Two qubits with ZZ coupling, and one mode with transverse coupling

With Pauli matrices X, Y, Z and an untruncated oscillator a, in units of a's quantum,
H = 0.5(Z₁ + Z₂) − 0.25Z₁Z₂ + a†a + 0.8(X₁ − X₂)(a + a†).
Bound the ground energy E from below, by sums of squares and by constraints on the ground state's moments.

Bounds are rounded outwards (lower ones down, upper ones up). Gaps and percentages come from the printed numbers, unless stated otherwise.

H is real and commutes with Z₁Z₂(−1)^(a†a) and the relabelling (2 → 1, 1 → 2, a → −a). A Ritz state with up to 16 quanta gives E ≤ −2.69575, which is S ≈ 1.45 below the uncoupled level at −1.250. Dropping the square A†A with A = 0.8(X₁ − X₂) + a leaves −1.28 + 0.5(Z₁ + Z₂) + 1.28X₁X₂ − 0.25Z₁Z₂, so E ≥ −3.1544, a gap of 0.32 S.

Any other squares A†A may be dropped too, if what remains acts on the qubits alone. Letting A combine a, a† and qubit operators of the same symmetry gives −2.8005, closing 77% of that gap. Further terms in A, the best pair first, with the runners-up in brackets:
Z₁Z₂a and Z₁Z₂a†: −2.7463, 89% closed (in their place, the pair with X₁X₂a would reach about −2.7467 and that with Y₁Y₂a −2.7494).
X₁X₂a and X₁X₂a†: −2.7199, 95% closed (in their place, the pair with Y₁Y₂a would reach about −2.7199 and that with (Z₁a + Z₂a) −2.7346).

Pruned and rounded, such a certificate is H = R + Σ Qᵢⱼvᵢ†vⱼ, with Q positive semidefinite and given by its lower triangle:
v = (X₁ − X₂, X₁Z₂ − Z₁X₂, i(Y₁Z₂ − Z₁Y₂), a, a†, X₁X₂a, X₁X₂a†, Z₁Z₂a, Z₁Z₂a†),
Q = [0.623; 0.178, 0.054; 0.024, 0, 0.025; 0.385, 0.114, 0, 0.251; −0.385, −0.114, 0, −0.248, 0.249; −0.387, −0.111, −0.013, −0.241, 0.241, 0.242; −0.387, −0.111, −0.013, −0.241, 0.241, 0.241, 0.242; 0.002, −0.003, 0.013, −0.007, 0.007, 0, 0, 0.008; 0.002, −0.003, 0.013, −0.007, 0.007, 0, 0, 0.007, 0.008].
Expanding reproduces H's terms with oscillators, here up to adjoints and relabelling:
X₁a: 0.385 − 0.385 + 0.387 + 0.387 + 0.013 + 0.013 = 0.8
a†a: 0.251 + 0.249 + 0.242 + 0.242 + 0.008 + 0.008 = 1
iY₁a: 0.111 − 0.111 + 0.003 − 0.003 = 0
X₁Z₂a: 0.114 − 0.114 = 0
iY₁Z₂a: −0.002 + 0.002 − 0.013 + 0.013 = 0
a²: −0.248 + 0.241 + 0.007 = 0
X₁X₂a²: −0.241 + 0.241 = 0
X₁X₂a†a: −2·0.241 + 2·0.241 = 0
Z₁Z₂a²: −0.007 + 0.007 = 0
Z₁Z₂a†a: −2·0.007 + 2·0.007 = 0
What remains is R = −1.903 + 0.144(Z₁ + Z₂) + 0.814X₁X₂ + 0.204Y₁Y₂ − 0.168Z₁Z₂, whose lowest eigenvalue gives E ≥ −2.753. This short version closes 88% of the first gap.

Allowing every A that is linear in the oscillator is the same as minimizing ⟨H⟩ over moments of degree 2 with all ⟨A†A⟩ ≥ 0, and gives −2.7199. An eigenstate also has ⟨[H, O]⟩ = 0, which that optimum violates. Of the most violated cases, these four gain most, with shares from unrounded bounds:
[H, X₁Z₂a] = −0.8Z₂ + 0.8iX₁Y₂ − 0.5iY₁a − X₁Z₂a + iY₁Z₂a + 1.6i(X₁Y₂a² + X₁Y₂a†a) has the mean −0.30. Imposed alone, it closes 49% of what is left.
[H, X₁X₂a²] = 1.6(X₁a − X₂a) − 2X₁X₂a² + i(X₁Y₂a² + Y₁X₂a²) has the mean −0.28. Imposed alone, it closes 21% of what is left.
[H, iY₁a] = −0.8Z₁ + 0.8iY₁X₂ + X₁a − iY₁a − 0.5X₁Z₂a − 1.6(Z₁a² + Z₁a†a) has the mean 0.30. Imposed alone, it closes 15% of what is left.
[H, X₁a] = −0.8 + 0.8X₁X₂ − X₁a + iY₁a − 0.5iY₁Z₂a has the mean 0.038. Imposed alone, it closes 6.8% of what is left.
A ground state has ⟨O†[H, O]⟩ ≥ 0 as well, since O cannot lower its energy. One case limits the fourth moment:
O = a²: ⟨1.6(X₁a†²a − X₂a†²a) + 2a†²a²⟩ ≤ 0.

In the table O runs over the products whose commutator fits the degree, and ⟨Oᵢ†[H, Oⱼ]⟩ is a positive matrix.
constraints | moments | lower bound | gap/S | time
degree 2: squares | 19 | −2.7199 | 0.017 | 9 ms
and [H, O] | 19 | −2.6994 | 0.0025 | 10 ms
and O†[H, O] | 19 | −2.6969 | 7.9e-4 | 30 ms
degree 4: squares alone | 44 | −2.7199 | 0.017 | 20 ms
and O†[H, O] for O = a² | 44 | −2.7029 | 0.0049 | 20 ms
and [H, O] | 44 | −2.6973 | 0.0011 | 20 ms
and O†[H, O] | 44 | −2.69620* | 3.1e-4 | 70 ms
*Proved, but the solver was too inaccurate to tell whether these constraints give more.
Squares of degree 4 alone gain nothing, as their quartic terms cannot cancel. The solver's residuals are bounded with the ground state's ‖aᵏψ‖ ≤ 1.6ᵏ, which follows from taking those powers for O. Maximizing ⟨H⟩ under the last row's constraints gives E ≤ −2.6898 with no trial state.

With ⟨H⟩ held below the Ritz bound, the sixth row encloses these moments of the equal mixture of ground states:
moment | first row's optimum (uncertified) | proved
⟨Z₁⟩ | −0.259 | [−0.28, −0.25]
⟨Z₁Z₂⟩ | 0.196 | [0.12, 0.16]
⟨X₁a⟩ | −1.478 | [−1.48, −1.44]
⟨a²⟩ | 2.366 | [2.31, 2.37]
⟨a†a⟩ | 2.320 | [2.24, 2.33]